A one-dimensional cluster ABC with contact forces

The real line holds one particle A of mass 3, one particle B of mass 5 and a fixed centre C. H = Σpᵢ²/2mᵢ + Σgᵢⱼδ(xᵢ − xⱼ) over three pairs (ħ = 1), where g(AB) = 2, g(AC) = −2 and g(BC) = −1. Is ABC stable, and where is the bottom E of its spectrum?

Decimal bounds, including those on the binding energy, are rounded outwards (lower ones down, upper ones up). Percentages come from the printed bounds.

A pair of reduced mass μ has the cusp exp(−κ|x|), with κ = −μg: κ(AB) = −2 × 15/8 = −15/4, κ(AC) = 2 × 3 = 6 and κ(BC) = 1 × 5 = 5. So AC is bound at −½ × 6 × 2 = −6 and BC is bound at −½ × 5 × 1 = −5/2.

Share each particle's kinetic energy equally among its attractive pairs (one for A, one for B), which then have reduced masses μ(AC) = 3 and μ(BC) = 5. Dropping the AB repulsion leaves E ≥ −Σμg²/2 = −17/2 = −8.5000.

Barta: E is at least the least Hψ/ψ of any positive ψ. The product ψ of the three cusps cancels every δ, and decays in each gap at the rate a = Σκ of the pairs spanning it. With vᵢ = −∂ᵢ ln ψ/mᵢ, the three orderings up to reflection have
ordering | a | v | Hψ/ψ = −Σ½mv² | probability
ABC | 9/4, 11 | −3/4, −7/4, 0 | −27/32 − 245/32 = −17/2 | 5/58
ACB | 9/4, 5/4 | −3/4, 0, 1/4 | −27/32 − 5/32 = −1 | 22/29
BAC | 5/4, 11 | −1/4, −13/4, 0 | −5/32 − 507/32 = −16 | 9/58
The least value, in BAC, proves E ≥ −16. The probabilities go as 1/Πa, and averaging gives E ≤ −461/116 ≤ −3.9741.

The v need not be a gradient. Squaring ∂ᵢ + mᵢvᵢ proves E ≥ −max Σ½mv² whenever the separation speeds of two neighbours, before and after their exchange, add up to at least −2g: −4 for AB, 4 for AC and 2 for BC. The centre C keeps v = 0. The optimum rounds to this, with v reversed and negated in mirror images.
ordering | v | Σ½mv²
ABC | 0, −1.58, 0 | 6.241
ACB | −1.96, 0, 0.42 | 6.2034
BAC | 0, −2.04, 0 | 6.2424
In ACB, for instance, AC has 1.96 + 2.04 = 4 with CAB and CB has 0.42 + 1.58 = 2 with ABC. Hence E ≥ −6.2424.

For an upper bound, let the rate in a gap depend freely on the two groups that it separates: a = 6 for A–BC, 0.01 for B–AC and 6 for C–AB.
ordering | probability | v | Σ½mv² | contacts Σga
ABC | 0.0008 | −2, 0, 0 | 6.000 | 12 − 6 = 6
ACB | 0.4996 | −2, 0, 0.002 | 6.000 | −12 − 0.01 = −12.01
BAC | 0.4996 | −0.002, −599/300, 0 | 5.980 | 0.02 − 12 = −11.98
The unrounded entries give E ≤ −5.9899, and sums of 3, 8 and 24 such functions give −5.9999, −5.9999 and −5.9999 (0.23 s).

Against E ≤ −6, the energy of separated fragments, relative gaps are 42% for shared kinetic energy, 167% for Barta and 3.7% for the unrounded v, whose bound is −6.2248 (4 ms). Dropping the AB repulsion lowers that to −8.500.

Thresholds are −6 for B + AC, −5/2 for A + BC and 0 for C + AB. The upper bound is not below the value for B + AC, so stability is left open, but the binding energy cannot exceed 0.2248.